The Neumann gap of an octomino

· A · · ·
B C D E F
· G · H ·

With ∂ψ/∂n = 0 on the boundary of these 8 unit squares, the continuum −∇² has λ₁ = 0. Bound λ₂. Where does the comparison with a graph lose?

Bounds are rounded outwards (lower ones down, upper ones up). Widths come from the printed bounds.

Let m be the mean of ψ on a square. Over adjacent pairs, Σ(m − m′)² ≤ ∫|∇ψ|², and the variance within the squares is at most ∫|∇ψ|²/π². Adding the variances between and within them gives 1/λ₂ ≤ 1/a + 1/π², where a is the gap of the squares' graph Laplacian.

The graph is a tree. Join every pair of squares by its path. By Cauchy–Schwarz, 8/a is at most the largest total length of the paths through one link.

link | smaller side | sizes | each side's summed distances to it | total length
CD | ABCG | 4, 4 | 3, 5 | 4×4 + 4×3 + 4×5 = 48
DE | EFH | 3, 5 | 2, 7 | 3×5 + 5×2 + 3×7 = 46
EF | F | 1, 7 | 0, 13 | 7 + 13 = 20
EH | H | 1, 7 | 0, 13 | 7 + 13 = 20
AC | A | 1, 7 | 0, 11 | 7 + 11 = 18
BC | B | 1, 7 | 0, 11 | 7 + 11 = 18
CG | G | 1, 7 | 0, 11 | 7 + 11 = 18

So a ≥ 1/6 and λ₂ ≥ 0.163. The Laplacian has the diagonal (1, 1, 4, 2, 3, 1, 1, 1). With 0.238 taken off it, the pivots are 0.762, 0.762, 1.14, 0.883, 1.63, 0.148, −4.12, 0.0021. Only G's is negative, so a > 0.238 and λ₂ ≥ 0.232. From above, try a bilinear ψ with these corner values:

  ·  −8  −9   ·   ·   ·
−11  −9  −5   5  12  14
−11  −9  −5   7  12  14
  ·  −8  −9  12  11   ·

Summed from A to H, ∫|∇ψ|² = (52 + 24 + 96 + 736 + 226 + 24 + 52 + 84)/6 = 647/3, ∫ψ² = (2182 + 3612 + 1812 + 376 + 3028 + 6096 + 2182 + 4002)/36 = 11645/18 and ∫ψ = 1/2. Without its mean, ψ gives λ₂ ≤ 0.334. On triangles of diameter h, Crouzeix–Raviart elements with Liu's correction, and conforming linear ones, give these lower and upper bounds:

h | edges | lower | upper | width/upper | time
1 | 57 | 0.256 | 0.339 | 24% | 5 ms
1/2 | 210 | 0.278 | 0.311 | 11% | 10 ms
1/4 | 804 | 0.287 | 0.300 | 4.3% | 20 ms
1/8 | 3144 | 0.2910 | 0.2960 | 1.7% | 90 ms (also bounding λ₃ to λ₆)

Test each step on an accurate normalized trial state, of energy 0.2935 (uncertified). Its Σ(m − m′)² is 0.239, which is 81% of that energy. Its means carry 97.8% of the norm, and their Rayleigh quotient on the graph is 0.244, against a ≈ 0.238. The largest jumps in m are 0.32 at DE, 0.30 at CD, 0.14 at EF and 0.11 at BC.